When does the finite-range well r²(1 − r) first bind in the s wave? Pointwise and averaged bounds

Take H = −∇² − g v(r) (ħ = 1, mass ½) in the continuum in three dimensions, with v(r) = r²(1 − r) for r < 1 and v = 0 beyond. Bound states with ℓ = 0 appear at g = g₁, g₂, …. Write the radial function at zero energy as f, and bound g₁ by iterating from f₀ = 1. Compare the start 1 − r⁴/5, and the case of ℓ = 1.

Bounds are rounded outwards (lower ones down, upper ones up), and Temple's parameter ρ is rounded down. Errors and gaps come from the printed numbers.

Let h = Gf be the bounded solution of −h″ − 2h′/r = v f on r ≤ 1 with h′(1) = −h(1), which joins on to the radial function 1/r outside. G has a positive kernel and eigenvalues 1/gⱼ, so g₁ lies between the extremes of f/Gf for any positive f (Collatz–Wielandt). Put fₙ₊₁ = Gfₙ.

v f₀ = r² − r³
f₁ = 1/20 − r⁴/20 + r⁵/30
f₀/f₁ has its minimum 1/(1/20) = 20 at r = 0, and has its maximum 1/(1/30) = 30 at r = 1. Indeed f₀ − 20f₁ = r⁴(3 − 2r)/3 ≥ 0.
v f₁ = r²/20 − r³/20 − r⁶/20 + r⁷/12 − r⁸/30
f₂ = 47/21600 − r⁴/400 + r⁵/600 + r⁸/1440 − r⁹/1080 + r¹⁰/3300
f₁/f₂ has its minimum (1/20)/(47/21600) = 1080/47 ≈ 22.979 at r = 0, and has its maximum (1/30)/(7/4950) = 165/7 ≈ 23.571 at r = 1.
v f₂ = 47r²/21600 − 47r³/21600 − r⁶/400 + r⁷/240 − r⁸/600 + r¹⁰/1440 − 7r¹¹/4320 + 73r¹²/59400 − r¹³/3300
f₃ = 13463/144144000 − 47r⁴/432000 + 47r⁵/648000 + r⁸/28800 − r⁹/21600 + r¹⁰/66000 − r¹²/224640 + r¹³/112320 − 73r¹⁴/12474000 + r¹⁵/792000
f₂/f₃ has its minimum (47/21600)/(13463/144144000) = 940940/40389 ≈ 23.297 at r = 0, and has its maximum (7/4950)/(1871/30888000) = 43680/1871 ≈ 23.346 at r = 1.

G is symmetric, so aᵢ₊ⱼ = ∫₀¹ r² v fᵢ fⱼ dr depends only on i + j, and each aₖ/aₖ₊₁ is a Rayleigh quotient above g₁.
a₀ = 1/5 − 1/6 = 1/30 ≈ 0.03333333
a₁ = 1/100 − 1/120 − 1/180 + 1/120 − 1/330 = 7/4950 ≈ 0.001414141, a₀/a₁ = 165/7 ≈ 23.57143
a₂ = 1871/30888000 ≈ 0.00006057369, a₁/a₂ = 43680/1871 ≈ 23.34580
a₃ ≈ 2.596391×10⁻⁶, a₂/a₃ ≈ 23.32996
a₄ ≈ 1.112959×10⁻⁷, a₃/a₄ ≈ 23.32872

Temple's inequality needs a number ρ ≤ g₂. Here Tr G = ∫₀¹ r v dr = 1/20 = 0.05, so g₁ ≤ a₁/a₂ ≤ 23.35 gives g₂ ≥ 1/(1/20 − 1/23.35) ≥ 139. With ρ = 139, g₁ ≥ (ρaₖ₊₁ − aₖ)/(ρaₖ₊₂ − aₖ₊₁) if the numerator is positive, and k = 0 gives about 0.163232/0.00700560. The row for fₙ gives the extremes of fₙ₋₁/fₙ, and then Temple's lower and Rayleigh's upper bound from the unrounded moments up to a₂ₙ, each pair with its relative gap.

iterate | least ratio | greatest | gap/g₁ | Temple | Rayleigh | gap/g₁
f₁ | 20.0 | 30.0 | 43% | 23.300 | 23.346 | 0.20%
f₂ | 22.97 | 23.58 | 2.6% | 23.32846 | 23.32872 | 0.0011%
f₃ | 23.296 | 23.346 | 0.21% | 23.32860790 | 23.32860955 | 7.1×10⁻⁶%

A validated node count gives 23.32860882 < g₁ < 23.32860883, and g₂ ≈ 285.5. Measured from the middle of that interval, the last step divided the least ratio's error by 11 and Rayleigh's by 150. Knowing g₂ ≥ 285 would raise Temple's bound at f₂ to 23.3286071, and cut its error from 0.00064% to 7.4×10⁻⁶%.

Starting instead from f₀ = 1 − r⁴/5:
v f₀ = r² − r³ − r⁶/5 + r⁷/5
f₁ = 17/360 − r⁴/20 + r⁵/30 + r⁸/360 − r⁹/450
f₀/f₁ has its minimum 1/(17/360) = 360/17 ≈ 21.176 at r = 0, and has its maximum (4/5)/(7/225) = 180/7 ≈ 25.714 at r = 1. Indeed f₀ − (360/17)f₁ = r⁴(73 − 60r − 5r⁴ + 4r⁵)/85 ≥ 0.
v f₁ = 17r²/360 − 17r³/360 − r⁶/20 + r⁷/12 − r⁸/30 + r¹⁰/360 − r¹¹/200 + r¹²/450
f₂ = 803/393120 − 17r⁴/7200 + 17r⁵/10800 + r⁸/1440 − r⁹/1080 + r¹⁰/3300 − r¹²/56160 + r¹³/36400 − r¹⁴/94500
f₁/f₂ has its minimum (17/360)/(803/393120) = 18564/803 ≈ 23.118 at r = 0, and has its maximum (7/225)/(2987/2252250) = 70070/2987 ≈ 23.458 at r = 1.
a₀ = 1/5 − 1/6 − 2/45 + 1/25 + 1/325 − 1/350 = 596/20475 ≈ 0.02910867
a₁ = 814466/654729075 ≈ 0.001243974, a₀/a₁ = 9529146/407233 ≈ 23.39974
a₂ ≈ 0.00005331146, a₁/a₂ ≈ 23.33408
So a₁/a₂ gives g₁ ≤ 23.3341, an error of 0.024% instead of 0.075%, and f₁/f₂ lies between 23.11 and 23.46, a gap of 1.5% instead of 2.6%.

For ℓ = 1, the radial function is r f, −h″ − 4h′/r = v f with h′(1) = −3h(1), and aᵢ₊ⱼ = ∫₀¹ r⁴ v fᵢ fⱼ dr. From f₀ = 1:
v f₀ = r² − r³
f₁ = 1/60 − r⁴/28 + r⁵/40
f₀/f₁ has its minimum 1/(1/60) = 60 at r = 0, and has its maximum 1/(1/168) = 168 at r = 1. Indeed f₀ − 60f₁ = 3r⁴(10 − 7r)/14 ≥ 0.
v f₁ = r²/60 − r³/60 − r⁶/28 + 17r⁷/280 − r⁸/40
f₂ = 31/151200 − r⁴/1680 + r⁵/2400 + r⁸/2464 − 17r⁹/30240 + r¹⁰/5200
f₁/f₂ has its minimum (1/60)/(31/151200) = 2520/31 ≈ 81.290 at r = 0, and has its maximum (1/168)/(1/16016) = 286/3 ≈ 95.333 at r = 1.
a₀ = 1/7 − 1/8 = 1/56 ≈ 0.01785714
a₁ = 1/420 − 1/480 − 1/308 + 17/3360 − 1/520 = 3/16016 ≈ 0.0001873127, a₀/a₁ = 286/3 ≈ 95.33333
a₂ = 89/42882840 ≈ 2.075422×10⁻⁶, a₁/a₂ = 16065/178 ≈ 90.25281
a₃ ≈ 2.3206893×10⁻⁸, a₂/a₃ = 130680480/1461239 ≈ 89.43128
a₄ ≈ 2.5994708×10⁻¹⁰, a₃/a₄ ≈ 89.27545
Tr G = 1/60 ≈ 0.016667 and g₁ ≤ a₁/a₂ ≤ 90.26 allow ρ = 178. Temple's quotient at f₂ is about (2.05540×10⁻⁶)/(2.30637×10⁻⁸), so the moments give 89.11 ≤ g₁ ≤ 89.276, while f₁/f₂ lies between 81.2 and 95.4. These gaps are 0.19% and 16% of the node count's g₁ ≈ 89.24.